Two-electron density-matrix bounds for the metaphosphate ion (PO₃⁻) with P–O1 at 2.6 Å, (8e, 8o)

The model geometry is planar D3h, with these bond lengths in Å: each P–O 1.50. From there P–O1 is set to 2.6 Å, the pieces moving rigidly. H is the Coulomb Hamiltonian of 8 electrons in the 8 natural orbitals of a ¹A₁ CASSCF/cc-pVDZ solution, with 16 inner orbitals (8 a₁, 3 b₁, 5 b₂) kept full. This finite model is defined by its integrals in double precision, and its lower bounds say nothing about the continuum.

Orbitals (C2v labels; main atomic weights; outer means beyond the valence shells):
1 (a₁): σ(P–O2, P–O3); O2/O3 2p 55%, P 3s 36%
2 (b₂): σ(P–O2, P–O3); O2/O3 2p 74%, P 3p 23%
3 (a₂): nonbonding π; O2/O3 2p 98%
4 (a₁): mixed; O1 2p 33%, P 3p 23%, O2/O3 2p 21%
5 (a₁): σ*(P–O1); O1 2p 63%, P 3s 16%
6 (b₁): π*(P–O2, P–O3); P 3p 58%, O2/O3 2p 34%
7 (b₂): σ*(P–O2, P–O3); P 3p 56%, O2/O3 2p 18%, non-valence 16%
8 (a₁): partly outer

The determinant Φ with occupations |22220000⟩ lies at −565.1828 hartree. E is H's lowest singlet eigenvalue, in millihartree (mEh) from there, and −E will be called the correlation energy. How closely does each positivity condition bound E, and what does it forbid?

Energy bounds are rounded outwards (lower ones down, upper ones up). The gaps and percentages that follow come from the printed numbers, and are rounded down where marked ≥.

⟨H⟩ is linear in the one- and two-electron density matrices (the moments), so its minimum under conditions that every state obeys is a lower bound, here certified in interval arithmetic. The minimizing moments are called the optimum. With annihilators a, occupations n = a†a and their total N, ⟨B†B⟩ ≥ 0 for any linear combination B of monomials aa (D), a†a† (Q) or a†a (G). For aaa (T1) or a†aa (T2), the three-electron terms cancel in ⟨B†B + BB†⟩ ≥ 0. The moments are spin-invariant, and obey the sum rules ⟨X(N − 8)⟩ = ⟨XS_z⟩ = 0 for X = 1 or a†a. So the 8 electrons form 10 singlet and 18 triplet pairs, as do the 8 holes. The 337 distinct moments fill blocks of these sizes.
operators | A₁ | A₂ | B₁ | B₂
D, Q, spin 0 | 15 | 6 | 6 | 9
D, Q, spin 1 | 7 | 6 | 6 | 9
G, spin 0 | 22 | 12 | 12 | 18
G, spin 1 | 22 | 12 | 12 | 18
T1, spin 1/2 | 48 | 37 | 37 | 46
T1, spin 3/2 | 10 | 15 | 15 | 16
T2, spin 1/2 | 148 | 112 | 112 | 140
T2, spin 3/2 | 58 | 52 | 52 | 62

H couples Φ by V = 155 mEh to a function with occupations |22202000⟩ that lies Δ = 452 above it, so those two alone reach about Δ/2 − √(V² + Δ²/4) = −48. Full CI (480 ¹A₁ functions) gives a state Ψ with the leading weights |22220000⟩ 0.868, |22202000⟩ 0.087, |22020200⟩ 0.011, |21121100⟩ 0.0045, |22110110⟩ 0.0033, |21120101⟩ 0.0029 and occupations 1.985, 1.975, 1.959, 1.809, 0.194, 0.041, 0.022, 0.014. Ψ proves E ≤ −125.391 and is numerically exact, so a lower bound's gap to that is its own slack. Among cheaper upper bounds, CISD (48 functions) gives −115.5, CISDT (154 functions) gives −118.4 and CISDTQ (326 functions) gives −125.199.

In the ladder, Pauli caps each spin orbital at one electron. An eigenvalue is the least value of a condition's mean square over B with coefficients of norm 1, and the last column has those below −10⁻⁵ of the next two conditions, at each optimum.
conditions | E ≥ | gap | gap over −E | seconds | eigenvalues
D | −5794 | 5668.609 | 4521% | 0.07 | Q −3.0, G −12
D+Pauli | −3595 | 3469.609 | 2767% | 0.07 | Q −1.0, G −6.0
DQ | −413 | 287.609 | 229% | 0.08 | G −0.61, T1 −0.21
DG | −140.31 | 14.919 | 12% | 0.1 | Q −0.035, T1 −0.035
DQG | −137.25 | 11.859 | 9.5% | 0.2 | T1 −0.0088, T2 −0.012
DQG+T1 | −129.72 | 4.329 | 3.5% | 0.4 | T2 −0.0016
DQG+T2 | −125.899 | 0.508 | 0.41% | 1.9 | –
DQG+T1+T2 | −125.899 | 0.508 | 0.41% | 2.1 | –

D alone lets orbital 2 [σ(P–O2, P–O3)] hold 3.75 electrons, and Pauli closes 39% of the D gap.

The D+Pauli optimum violates Q, for example on orbital 3 [nonbonding π]. For B = a†₃↑a†₃↓, B†B = (1−n₃↑)(1−n₃↓) = 1 − n₃↑ − n₃↓ + n₃↑n₃↓ has the mean 0.013 in Ψ, but −0.977 in that optimum. In all, Q closes 92% of the D+Pauli gap. Imposing this inequality alone gives E ≥ −3428, or 5.2% of the gain from Q.

The DQ optimum violates G, for example on orbitals 6 [π*(P–O2, P–O3)] and 7 [σ*(P–O2, P–O3)]. For B = a†₆↑a₇↑, B†B = (1−n₆↑)n₇↑ = n₇↑ − n₆↑n₇↑ has the mean 0.009 in Ψ, but −0.048 in that optimum. In all, G closes 96% of the DQ gap. Imposing this inequality alone gives E ≥ −407, or 2.2% of the gain from G. All of G on these 2 orbitals gives E ≥ −406, or 2.5% of that gain.

The DG optimum violates Q, for example on orbitals 3 [nonbonding π], 4 [mixed] and 5 [σ*(P–O1)]. Take B₁ = a†₅↑a†₅↓, B₂ = a†₄↑a†₄↓ and B₃ = a†₃↑a†₃↓.
rounded mean of | Ψ | DG
B₁†B₁ = (1−n₅↑)(1−n₅↓) = 1 − n₅↑ − n₅↓ + n₅↑n₅↓ | 0.897 | 0.887
B₂†B₂ = (1−n₄↑)(1−n₄↓) = 1 − n₄↑ − n₄↓ + n₄↑n₄↓ | 0.090 | 0.094
B₃†B₃ = (1−n₃↑)(1−n₃↓) = 1 − n₃↑ − n₃↓ + n₃↑n₃↓ | 0.013 | 0.007
B₁†B₂ = a₅↓a₅↑a†₄↑a†₄↓ = a†₄↑a†₄↓a₅↓a₅↑ | −0.282 | −0.285
B₁†B₃ = a₅↓a₅↑a†₃↑a†₃↓ = a†₃↑a†₃↓a₅↓a₅↑ | −0.001 | −0.001
B₂†B₃ = a₄↓a₄↑a†₃↑a†₃↓ = a†₃↑a†₃↓a₄↓a₄↑ | 0.001 | −0.021
For B = B₁ + 3B₂ + 3B₃, the last column gives ⟨B†B⟩ = 0.887 + 9×0.094 + 9×0.007 − 6×0.285 − 6×0.001 − 18×0.021 = −0.298, against 0.144 in Ψ. In all, Q closes 21% of the DG gap. Imposing this 3×3 block alone gives E ≥ −140.26, or 1.6% of the gain from Q. All of Q on these 3 orbitals gives E ≥ −140.26, or 1.6% of that gain.

The DQG optimum violates T1, for example on orbitals 2 [σ(P–O2, P–O3)], 3 [nonbonding π] and 6 [π*(P–O2, P–O3)]. For B = a₆↑a₃↑a₂↑ (braces are anticommutators), {B†, B} = n₂↑n₃↑n₆↑ + (1−n₂↑)(1−n₃↑)(1−n₆↑) = 1 − n₂↑ − n₃↑ − n₆↑ + n₂↑n₃↑ + n₂↑n₆↑ + n₃↑n₆↑ has the mean 0.0005 in Ψ, but −0.0019 in that optimum. In all, T1 closes 63% of the DQG gap. Imposing this inequality alone gives E ≥ −137.12, or 1.7% of the gain from T1. All of T1 on these 3 orbitals gives E ≥ −136.81, or 5.8% of that gain.

The DQG optimum violates T2, for example on orbitals 1 [σ(P–O2, P–O3)], 4 [mixed] and 6 [π*(P–O2, P–O3)]. Take B₁ = a†₄↓a₆↓a₁↑ and B₂ = a†₄↓a₆↓a₄↑.
rounded mean of | Ψ | DQG
{B₁†, B₁} = n₁↑(1−n₄↓)n₆↓ + (1−n₁↑)n₄↓(1−n₆↓) = n₄↓ − n₁↑n₄↓ + n₁↑n₆↓ − n₄↓n₆↓ | 0.0071 | 0.0053
{B₂†, B₂} = n₄↑(1−n₄↓)n₆↓ + (1−n₄↑)n₄↓(1−n₆↓) | 0.0053 | 0.0027
{B₁†, B₂} = [(1−n₄↓)n₆↓ − n₄↓(1−n₆↓)]a†₁↑a₄↑ = −(n₄↓ − n₆↓)a†₁↑a₄↑ | −0.0028 | −0.0061
In the last column the cross term's size exceeds the Cauchy–Schwarz limit √(0.0053×0.0027) = 0.0038. For B = B₁ + B₂, ⟨B†B + BB†⟩ = 0.0053 + 0.0027 − 2×0.0061 = −0.0042, against 0.0068 in Ψ. In all, T2 closes 96% of the DQG gap. Imposing this 2×2 block alone gives E ≥ −137.22, or 0.3% of the gain from T2. All of T2 on these 3 orbitals gives E ≥ −137.16, or 0.8% of that gain.

The DQG+T1 optimum violates T2, for example on orbitals 1, 2 [σ(P–O2, P–O3)], 3 [nonbonding π], 6 [π*(P–O2, P–O3)] and 7 [σ*(P–O2, P–O3)]. Take B₁ = a†₇↓a₆↑a₁↑, B₂ = a†₂↓a₃↑a₂↑ and B₃ = a†₆↓a₆↑a₃↑, with {B₁†, B₂} = 0.
rounded mean of | Ψ | DQG+T1
{B₁†, B₁} = n₁↑n₆↑(1−n₇↓) + (1−n₁↑)(1−n₆↑)n₇↓ = n₇↓ + n₁↑n₆↑ − n₁↑n₇↓ − n₆↑n₇↓ | 0.02030 | 0.02183
{B₂†, B₂} = n₂↑(1−n₂↓)n₃↑ + (1−n₂↑)n₂↓(1−n₃↑) | 0.00733 | 0.00690
{B₃†, B₃} = n₃↑n₆↑(1−n₆↓) + (1−n₃↑)(1−n₆↑)n₆↓ | 0.00051 | 0.00035
{B₁†, B₃} = −[n₆↑ + (1−n₆↑)]a†₁↑a†₆↓a₇↓a₃↑ = −a†₁↑a†₆↓a₇↓a₃↑ | 0.00201 | 0.00277
{B₂†, B₃} = −[n₃↑ + (1−n₃↑)]a†₂↑a†₆↓a₆↑a₂↓ = −a†₂↑a†₆↓a₆↑a₂↓ | −0.00091 | −0.00125
For B = B₁ − B₂ − 6B₃, the last column gives ⟨B†B + BB†⟩ = 0.02183 + 0.00690 + 36×0.00035 − 12×0.00277 − 12×0.00125 = −0.00691, against 0.01095 in Ψ. In all, T2 closes 88% of the DQG+T1 gap. Imposing this 3×3 block alone gains next to nothing. All of T2 on these 5 orbitals gives E ≥ −129.70, or 0.5% of the gain from T2.

The optima's moments, here and above, are uncertified. In this selection, n with no arrow counts both spins, and S is an orbital's spin.
rounded mean of | Ψ | DQG+T1+T2 | DQG+T1 | DQG | DQ
n₁ | 1.985 | 1.985 | 1.983 | 1.979 | 1.875
n₂ | 1.975 | 1.975 | 1.973 | 1.971 | 1.829
n₃ | 1.959 | 1.958 | 1.956 | 1.949 | 1.789
n₄ | 1.809 | 1.808 | 1.802 | 1.804 | 1.664
n₅ | 0.194 | 0.195 | 0.201 | 0.205 | 0.416
n₆ | 0.041 | 0.042 | 0.047 | 0.049 | 0.211
n₇ | 0.022 | 0.022 | 0.023 | 0.026 | 0.124
n₈ | 0.014 | 0.015 | 0.015 | 0.017 | 0.092
a†₅↑a†₅↓a₄↓a₄↑ | −0.282 | −0.282 | −0.286 | −0.285 | −0.285
a†₆↑a†₆↓a₃↓a₃↑ | −0.111 | −0.112 | −0.116 | −0.116 | −0.300
a†₇↑a†₇↓a₂↓a₂↑ | −0.045 | −0.046 | −0.049 | −0.052 | −0.119
S₃·S₆ | −0.010 | −0.010 | −0.011 | −0.011 | 0.000

So −125.899 ≤ E ≤ −125.391. CISD provably holds at least 115.5/137.25 ≥ 84.1% of the correlation energy by DQG, and 115.5/125.899 ≥ 91.7% by DQG+T1+T2.